Hydrogen in a hard sphere with an axial octupole and a magnetic field

In atomic units and without spin, H = ½(p + A)² − 1/r + 0.02(2z³ − 3x²z − 3y²z), with A = 0.45(−y, x, 0), in the continuum ball r < 3, with ψ = 0 at its wall. Enclose E, the lowest level with L_z = −1. Levels are counted within that sector.

Bounds are rounded outwards (lower ones and floors down, upper ones up). Gaps come from the printed numbers.

Split off U = 0.02(2z³ − 3x²z − 3y²z) + 0.10125(x² + y²), which is at least −1.08 in the ball. The rest, including 0.45L_z, separates, and local energies bound its first levels:
level | orbital | at least | with U = −1.08
1 | 2p | 0.031 | −1.049
2 | 3d | 0.842 | −0.238
3 | 4f | 1.753 | 0.673
4 | 3p | 2.066 | 0.986
5 | 5g | 2.787 | 1.707

Try f = r(3 − r)Y(1, −1), where Y(ℓ, m) are normalized spherical harmonics with Condon–Shortley signs.
  (2z³ − 3x²z − 3y²z)Y(1, −1) = r³[−(6√5/35)Y(2, −1) + (2√30/21)Y(4, −1)], and ⟨r³⟩ = 63/8.
  (x² + y²)Y(1, −1) = r²[(4/5)Y(1, −1) − (2√14/35)Y(3, −1)], and ⟨r²⟩ = 15/4.
With ⟨½p²⟩ = 7/6 and ⟨1/r⟩ = 7/12, E ≤ 7/6 − 7/12 − 0.45 + 0.30375 ≤ 0.438, and the variance is 0.6761. Temple's bound E ≥ ⟨H⟩ − variance/(ρ − ⟨H⟩) needs a floor ρ under level 2 but above ⟨H⟩, and −0.238 is too low.

To raise it, replace U by sU − 1.08(1 − s), so that every level rises with s. A floor ρ for one level then stays valid at larger s. There, each negative root of (H − ρ)v = μ(H − ρ)²v in a basis gives a floor ρ + 1/μ for one of the levels below (Lehmann). With 105 polynomials, and each s chosen beforehand from their Ritz values:
s | floor used | new floors, from level 1 | seconds, given the matrices
0.5 | 1.707 for level 5 | −0.390, 0.409, 1.323, 1.653 | 0.006
0.7 | 1.653 for level 4 | −0.129, 0.666, 1.580 | 0.006
1 | 1.580 for level 3 | 0.262, 1.050 | 0.005
With ρ = 1.050 as the floor for level 2, the single function f gives E ≥ 0.4371 − 0.6761/0.6129 ≥ −0.7. Three orthogonal functions, each normalized, do better:
function | row of H | row of H² | coefficient
r(3 − r)Y(1, −1) | 0.4371, 0.6361, −0.0680 | 0.86710, 3.37756, −0.19981 | 30
r(3 − r)(r − 15/8)Y(1, −1) | 0.6361, 2.7216, −0.0527 | 3.37756, 15.15827, −0.38692 | −6
r²(3 − r)Y(2, −1) | −0.0680, −0.0527, 1.3151 | −0.19981, −0.38692, 3.70586 | 1
That mixture has ⟨H⟩ ≈ 260.2391/937 ≈ 0.2777, ⟨H²⟩ ≈ 106.52642/937 ≈ 0.11369 and variance 0.0366, so 0.230 ≤ E ≤ 0.278.

Lehmann's lower bound is Temple's for the best mixture. Here it and Ritz's upper bound use polynomials in r, x, y and z that vanish at the wall, and Δ ≈ 0.788 is the distance to level 2.
degree | functions | Lehmann from 1.050 | Ritz | gap/Δ | seconds, given the matrices
2 | 1 | −0.7 | 0.5 | 1.5 | 0.003
3 | 3 | 0.233 | 0.270 | 0.047 | 0.004
4 | 6 | 0.251 | 0.266 | 0.019 | 0.003
5 | 10 | 0.2593 | 0.2626 | 0.0042 | 0.004
6 | 15 | 0.26197 | 0.26216 | 2.4e-4 | 0.004
8 | 28 | 0.2621259 | 0.2621352 | 1.2e-5 | 0.005
10 | 45 | 0.26213441 | 0.26213455 | 1.8e-7 | 0.006
The first floor, −0.238, is below E itself.

The best function has ⟨2z³ − 3x²z − 3y²z⟩ ≈ −0.457 (f has 0) and ⟨x² + y²⟩ ≈ 2.23 (f has 3.00), and its largest weights are 0.9945 on Y(1, −1), 0.0031 on Y(2, −1), 0.0017 on Y(3, −1), 6.1e-4 on Y(4, −1) and 2.4e-6 on Y(6, −1) (uncertified).

Scaling the applied fields:
factor | steps in s | level 2's floor before | after | lower | upper
0.1 | 1 | 1.139 | 1.249 | 0.43865 | 0.43867
0.3 | 1 | 0.833 | 1.177 | 0.36786 | 0.36787
0.7 | 1 | 0.221 | 1.081 | 0.28188 | 0.28189
1 | 3 | −0.238 | 1.050 | 0.26213 | 0.26214
1.3 | 3 | −0.697 | 1.049 | 0.27532 | 0.27533